Exactly solvable pieces for the spin-1 Heisenberg model on the pendant-spin trillium lattice, J = (1/2, 1)

Spins 1 sit on the infinite trillium lattice with one extra site hanging from every site. Its 3D cell has eight sites (A1 to A4, B1 to B4), and A2(0,0,−1) is A2 shifted by (0,0,−1) cells. Each cell's 16 bonds form two symmetry classes:
class 1, J₁ = 1/2: A1–A2, A1–A2(0,0,−1), A1–A3, A1–A3(0,1,0), A1–A4, A1–A4(1,0,0), A2–A3, A2–A3(1,0,0), A2–A4(1,0,1), A2–A4(1,−1,1), A3–A4(0,−1,0), A3–A4(0,−1,1) (making a connected net)
class 2, J₂ = 1: A1–B1, A2–B2, A3–B3, A4–B4 (to the pendant sites, making dimers)
H = Σ J Sᵢ·Sⱼ counts each bond once, with ħ = 1. Bound the ground-state energy per site, e.

Decimal bounds are rounded outwards (lower ones down, upper ones up). Gaps and percentages come from the printed numbers.

Let cₖ be the mean of ⟨S·S⟩ over class k. The classes have 3/2 and 1/2 bonds per site, so e = (3/4)c₁ + (1/2)c₂. An operator inequality on a small piece, averaged over its symmetry copies, constrains c₁ and c₂ in any state. Minimizing e under such constraints gives a lower bound. A piece's sites are numbered as listed, and a sum of spins shares its letter with its quantum number.

Single bonds allow −2 ≤ c₁, c₂ ≤ 1, so e ≥ −5/2, with the optimum c = (−2, −2).

Stars.
(a) On the two-arm star {A1, A2, B1}, K = S₂+S₃ and T = S₁+K give S₁·K = (1/2)T(T+1) − (1/2)K(K+1) − 1, with minimum −3 at (K, T) = (2, 1) (next −2 at (1, 0), then −1 at (1, 1) and (2, 2)). Its bonds 1–2 (class 1) and 1–3 (class 2) give c₁ + c₂ ≥ −3, which the last optimum's −4 violates.
(b) On the three-arm star {A1, A2, A3, B1}, K = S₂+S₃+S₄ and T = S₁+K give S₁·K = (1/2)T(T+1) − (1/2)K(K+1) − 1, with minimum −4 at (K, T) = (3, 2) (next −3 at (2, 1), then −2 at (1, 0)). Its bonds 1–2, 1–3 (class 1) and 1–4 (class 2) give 2c₁ + c₂ ≥ −4, which the last optimum's −6 violates.
By (a) and (b), e = (1/4)(c₁ + c₂) + (1/4)(2c₁ + c₂) ≥ −3/4 − 1 = −7/4, now at c = (−1, −2).

Simplices.
(c) On the triangle {A1, A2, A3}, T = S₁+S₂+S₃ gives S₁·S₂ + S₁·S₃ + S₂·S₃ = (1/2)T(T+1) − 3, with minimum −3 at T = 0 (next −2 at 1, then 0 at 2). Its three bonds of class 1 give 3c₁ ≥ −3, which the last optimum's −3 just meets.
They gain nothing, as c = (−1, −2) still satisfies the one inequality kept for these pieces.

Pieces with weighted inner bonds.
(d) On the tailed triangle {A1, B1, A2, A3}, K = S₃+S₄, L = S₂+K and T = S₁+L give 2S₁·L + S₃·S₄ = T(T+1) − L(L+1) + (1/2)K(K+1) − 4, with minimum −7 at (K, L, T) = (1, 2, 1) and (2, 3, 2) (next −6 at (0, 1, 0)). Its bonds 1–3, 1–4, 3–4 (class 1) and 1–2 (class 2), counted with their weights, give 5c₁ + 2c₂ ≥ −7, which the last optimum's −9 violates.
By c₂ ≥ −2 and (d), e = (1/5)c₂ + (3/20)(5c₁ + 2c₂) ≥ −2/5 − 21/20 = −29/20, now at c = (−3/5, −2).

Trial states give upper bounds.
Point the spins in a plane, with A1 at 0°, A2 at 120°, A3 at 240°, A4 at 120°, B1 at 180°, B2 at 300°, B3 at 60°, B4 at 300°, and turn them by 0°, 0° and 240° per cell along the three axes. Then c₁ = cos 120° and c₂ = cos 180°, so e ≤ −7/8 = −0.875.
Put A3, A4, B1 and B2 down and A1, A2, B3 and B4 up in every cell. Then 8 of 12 and 4 of 4 bonds are antiparallel, so c = (−1/3, −1) and e ≤ −3/4 = −0.75.
On each antiparallel bond of class 2, with i up and j down, now apply exp(−2iθ SˣᵢSʸⱼ), and write s = sin θ, u = cos θ. These gates commute, and a partner of spin S shortens a site's mean spin by u^(2S). Summing 2S over a site's partners gives m = 2. With g = uᵐ⁻¹, a gated bond's ⟨S·S⟩ is multiplied by gᵢgⱼ + s(gᵢ + gⱼ), and any other's by u^(2S) for each partner that its ends don't share:
  c₁ = −(1/3)u⁴
  c₂ = −u² − 2su
At s = 0.4, c ≈ (−0.2352, −1.5732) and e ≤ −0.9630.
Or isolate the bonds {A1, B1}, {A2, B2}, {A3, B3} and {A4, B4}, repeated in every cell. Rotation-averaged ground states make all other bonds vanish. So e ≤ (−4 × 2)/8 = −1.

Each row keeps the pieces above it, except in the last column. Gaps run from the exact fractions above to the −1 of the product of pieces, relative to its magnitude.
pieces added | inequalities kept for these pieces (the strongest for each left side) | e ≥ | gap | e ≥ from these and single bonds
single bonds | 4 | −2.5000 | 150% | −2.5000
stars | 5 | −1.7500 | 75% | −1.7500
simplices | 1 | −1.7500 | 75% | −1.7500
pieces with weighted inner bonds | 14 | −1.4500 | 45% | −1.4500
The last column also rests on:
  for simplices, e = (1/2)c₂ + (1/4)(3c₁) ≥ −1 − 3/4 = −7/4
Of the inequalities kept in all rows together, 16 aren't printed above, as no bound in the table needs them.

So −1.4500 ≤ e ≤ −1.0000. The product of pieces, with c = (0, −2), leaves slack 0 in c₂ ≥ −2 and 3 in (d). Multiplied by 1/5 and 3/20, that is 0% and 100% of the gap of 9/20. With e ≤ −1, the inequalities above force −1.000 ≤ c₁ ≤ 0.000; c₂ ≤ −0.500.